Quantum Max Cut on a polyhedron of 5 triangles, 3 quadrilaterals and 3 pentagons, with weights

On 12 qubits, hᵢⱼ = (1 − SWAPᵢⱼ)/2 projects on a singlet. Bound the top eigenvalue λ of Σ w hᵢⱼ over the 21 edges:
w = 2 on 1–2, 1–3, 1–10, 2–3, 2–11, 3–4, 4–10, 4–11, 5–6, 6–7, 6–8, 7–8, 7–12, 8–9, 10–11
w = 1 on 4–5, 4–9, 5–11, 9–10, 10–12, 11–12

Bounds are rounded outwards (lower ones down, upper ones up). Percentages come from the printed bounds, and the share of λ that the matching achieves is rounded down.

Any state's score bounds λ from below. A maximum cut, {1,4,6,9,11,12} | {2,3,5,7,8,10}, misses 2–3, 4–9, 4–11, 7–8, 11–12, and scores 28/2 as a product state. Singlets on the matching 1–10, 2–11, 3–4, 5–6, 7–12, 8–9 leave 1/4 on the other edges, and score 12 + 24/4 = 18.

From above, a star of d edges has Σh ≤ (d+1)/2, so the positive parts of 2⟨h⟩ − 1 form a fractional matching. Its dual, yᵢ + yⱼ ≥ w with y = 2 on {5,7,8} and 1 on {1,2,3,4,10,11} (0 elsewhere), gives λ ≤ (36 + 12)/2 = 24.

Squares of Hermitian operators are nonnegative, and expand by h² = h and {hᵢⱼ, hᵢₖ} = (hᵢⱼ + hᵢₖ − hⱼₖ)/2. Images are under the 6 symmetries generated by (1 2)(5 9)(6 8)(10 11) and (2 3)(4 11)(7 8)(9 12).
  (9 − 4(h₁,₂ + h₁,₃) − 6h₁,₁₀)² = 81 − 36(h₁,₂ + h₁,₃) − 48h₁,₁₀ − 8h₂,₃ − 12(h₂,₁₀ + h₃,₁₀), weight 4, 3 images
  (3 − (h₄,₅ + h₅,₁₁) − 2h₅,₆)² = 9 − 3.5(h₄,₅ + h₅,₁₁) − 6h₅,₆ − (h₄,₆ + h₆,₁₁) − 0.5h₄,₁₁, weight 22, 3 images
  (8 − 6h₅,₆ − 3(h₆,₇ + h₆,₈))² = 64 − 42h₅,₆ − 25.5(h₆,₇ + h₆,₈) − 9(h₅,₇ + h₅,₈) − 4.5h₇,₈, weight 11, 3 images
  (9 − 5h₁,₁₀ − 3(h₄,₁₀ + h₁₀,₁₁) − 2(h₉,₁₀ + h₁₀,₁₂))² = 81 − 40h₁,₁₀ − 27(h₄,₁₀ + h₁₀,₁₁) − 19(h₉,₁₀ + h₁₀,₁₂) − 7.5(h₁,₄ + h₁,₁₁) − 5(h₁,₉ + h₁,₁₂) − 3(h₄,₉ + h₄,₁₂ + h₉,₁₁ + h₁₁,₁₂) − 4.5h₄,₁₁ − 2h₉,₁₂, weight 10, 3 images
  (3 − 2(h₁,₂ + h₁,₃ + h₂,₃))² = 9 − 6(h₁,₂ + h₁,₃ + h₂,₃), weight 46
The weighted sum is ≥ 0, with constant 3×4×81 + 3×22×9 + 3×11×64 + 3×10×81 + 46×9 = 6522. Dropping non-edges, each coefficient of −h should reach 298w:
  1–2, 1–3, 2–3: 2×4×36 + 4×8 + 46×6 = 596
  1–10, 2–11, 3–4: 4×48 + 10×40 = 592, short by 4 each
  4–5, 4–9, 5–11, 9–10, 10–12, 11–12: 22×3.5 + 10×3 + 10×19 = 297, short by 1 each
  4–10, 4–11, 10–11: 22×0.5 + 2×10×27 + 10×4.5 = 596
  5–6, 7–12, 8–9: 22×6 + 11×42 = 594, short by 2 each
  6–7, 6–8, 7–8: 2×11×25.5 + 11×4.5 = 610.5
Since h ≤ 1, λ ≤ (6522 + 24)/298 < 21.9665.

Diagonalization certifies 20.31278 ≤ λ ≤ 20.31279. Measured from the lower end, the stars are 18% off and these squares 8.1%. At level k of a hierarchy, a semidefinite program finds the best sum of squares of degree-k polynomials in Paulis or swaps:
  Pauli level 1 (16 moments): λ ≤ 27.0001, 33% off
  swap level 1 (286 moments, 0.1 s): λ ≤ 20.5182, 1.0% off
  Pauli level 2 (286 moments, 0.2 s): λ ≤ 20.3777, 0.32% off
  swap level 1 plus products of two edges (1376 moments, 4 s): λ ≤ 20.31279, <0.001% off

Uncertified ⟨h⟩ at swap level 1 (in brackets, the top eigenstate), for one edge of each symmetry class: 0.47 (0.46) on 1–2, 0.83 (0.84) on 1–10, 0.38 (0.32) on 4–5, 0.43 (0.45) on 4–10, 0.88 (0.91) on 5–6, 0.43 (0.40) on 6–7.

Total spin 6 scores 0. For each lower total spin S, the top eigenvalue, and its bound from swap level 1 with ⟨hS²⟩ = S(S+1)⟨h⟩ imposed:
  S = 5, irrep [11,1], dimension 12 − 1 = 11: x/2 ≈ 5.677, where x⁴ − 30x³ + 319x² − 1400x + 2064 = 0; bound 5.781
  S = 4, irrep [10,2], dimension 66 − 12 = 54: 10.101; bound 10.787
  S = 3, irrep [9,3], dimension 220 − 66 = 154: 14.168; bound 14.977
  S = 2, irrep [8,4], dimension 495 − 220 = 275: 16.893; bound 17.977
  S = 1, irrep [7,5], dimension 792 − 495 = 297: 18.964; bound 19.831
  S = 0, irrep [6,6], dimension 924 − 792 = 132: 20.313; bound 20.512
Only S = 0 has a bound reaching λ.

By the printed squares alone, the matching achieves 18/21.9665 ≥ 81.9% of λ.